A pentagon in the magnetic field B = 3

The vertices are (0, 0), (1, 0), (4, 3), (2, 4) and (0, 1). Bound the lowest eigenvalue λ₁ of the continuum (−i∇ − A)², with curl A = B and hard walls.

Bounds, including that on |A|, are rounded outwards (lower ones down, upper ones up). Percentages come from the printed bounds.

The flux is 3×7.5/2π = 3.58 quanta. Take A = B(0.2x − 0.5y + 0.7, 0.5x − 0.2y − 0.5).

corner | A/B | squared
(0, 0) | (0.7, −0.5) | 0.74
(1, 0) | (0.9, 0) | 0.81
(4, 3) | (0, 0.9) | 0.81
(2, 4) | (−0.9, −0.3) | 0.9
(0, 1) | (0.2, −0.7) | 0.53

So |A| ≤ 0.949B, and by the triangle inequality no √λₙ moves faster than 0.949 per unit of B. If the bound so carried for level n exceeds Ritz value n − 1, Lehmann–Goerisch restores tight lower bounds below n. Each step thus spends at least one level. At B = 0, where Lehmann–Goerisch starts the chain from Liu's bound on a higher level, 3.6605 ≤ λ₁ ≤ 3.6606. Each row carries one bound to the next field, checks it against the Ritz value below it, and encloses λ₁ there.

at the old B | new B | carried bound | Ritz | λ₁
λ₂₃ ≥ 48.80 | 0.06 | (√48.80 − 0.05694)² ≥ 48.00 | λ₂₂ ≤ 45.55 | 3.660 to 3.661
λ₂₁ ≥ 44.78 | 0.14 | (√44.78 − 0.07592)² ≥ 43.76 | λ₂₀ ≤ 42.27 | 3.662 to 3.663
λ₁₉ ≥ 41.43 | 0.26 | (√41.43 − 0.11388)² ≥ 39.97 | λ₁₈ ≤ 39.39 | 3.666 to 3.667
λ₁₈ ≥ 39.08 | 0.42 | (√39.08 − 0.15184)² ≥ 37.20 | λ₁₇ ≤ 36.89 | 3.675 to 3.676
λ₁₇ ≥ 36.58 | 0.46 | (√36.58 − 0.03796)² ≥ 36.12 | λ₁₆ ≤ 35.46 | 3.678 to 3.679
λ₁₆ ≥ 35.11 | 0.56 | (√35.11 − 0.0949)² ≥ 33.99 | λ₁₅ ≤ 33.41 | 3.687 to 3.688
λ₁₅ ≥ 33.16 | 0.78 | (√33.16 − 0.20878)² ≥ 30.79 | λ₁₄ ≤ 30.51 | 3.713 to 3.714
λ₁₄ ≥ 30.27 | 0.84 | (√30.27 − 0.05694)² ≥ 29.64 | λ₁₃ ≤ 29.41 | 3.721 to 3.722
λ₁₃ ≥ 29.22 | 1.02 | (√29.22 − 0.17082)² ≥ 27.40 | λ₁₂ ≤ 27.12 | 3.750 to 3.751
λ₁₂ ≥ 26.96 | 1.16 | (√26.96 − 0.13286)² ≥ 25.59 | λ₁₁ ≤ 25.38 | 3.776 to 3.777
λ₁₁ ≥ 25.28 | 1.34 | (√25.28 − 0.17082)² ≥ 23.59 | λ₁₀ ≤ 23.46 | 3.814 to 3.815
λ₁₀ ≥ 23.30 | 1.54 | (√23.30 − 0.1898)² ≥ 21.50 | λ₉ ≤ 21.28 | 3.863 to 3.864
λ₉ ≥ 21.21 | 1.76 | (√21.21 − 0.20878)² ≥ 19.33 | λ₈ ≤ 19.19 | 3.925 to 3.926
λ₈ ≥ 19.12 | 2.02 | (√19.12 − 0.24674)² ≥ 17.02 | λ₇ ≤ 16.83 | 4.008 to 4.009
λ₇ ≥ 16.80 | 2.24 | (√16.80 − 0.20878)² ≥ 15.13 | λ₆ ≤ 15.00 | 4.086 to 4.087
λ₆ ≥ 14.95 | 2.42 | (√14.95 − 0.17082)² ≥ 13.65 | λ₅ ≤ 13.50 | 4.156 to 4.157
λ₅ ≥ 13.48 | 2.82 | (√13.48 − 0.3796)² ≥ 10.83 | λ₄ ≤ 10.75 | 4.328 to 4.329
λ₄ ≥ 10.70 | 3 | (√10.70 − 0.17082)² ≥ 9.611 | λ₃ ≤ 7.934 | 4.41360 to 4.41362

After 18 steps with 576 quintic functions (5.4 s), 4.41360 ≤ λ₁ ≤ 4.41362, a width of 0.0027% of the magnetic shift, which is about 4.41362 − 3.6605 = 0.75312. Also 5.874 ≤ λ₂ ≤ 5.875 and 7.932 ≤ λ₃ ≤ 7.934. The Landau bound λ₁ ≥ B reaches 68% of λ₁, and the diamagnetic bound, which is the field-free 3.6605, reaches 83%. Uncertified, the field-free state has the position covariance C ≈ [0.2680, 0.1855; 0.1855, 0.3298], so its shift B² det C/tr C ≈ 0.813 in the best linear gauge is 1.08 times the true one.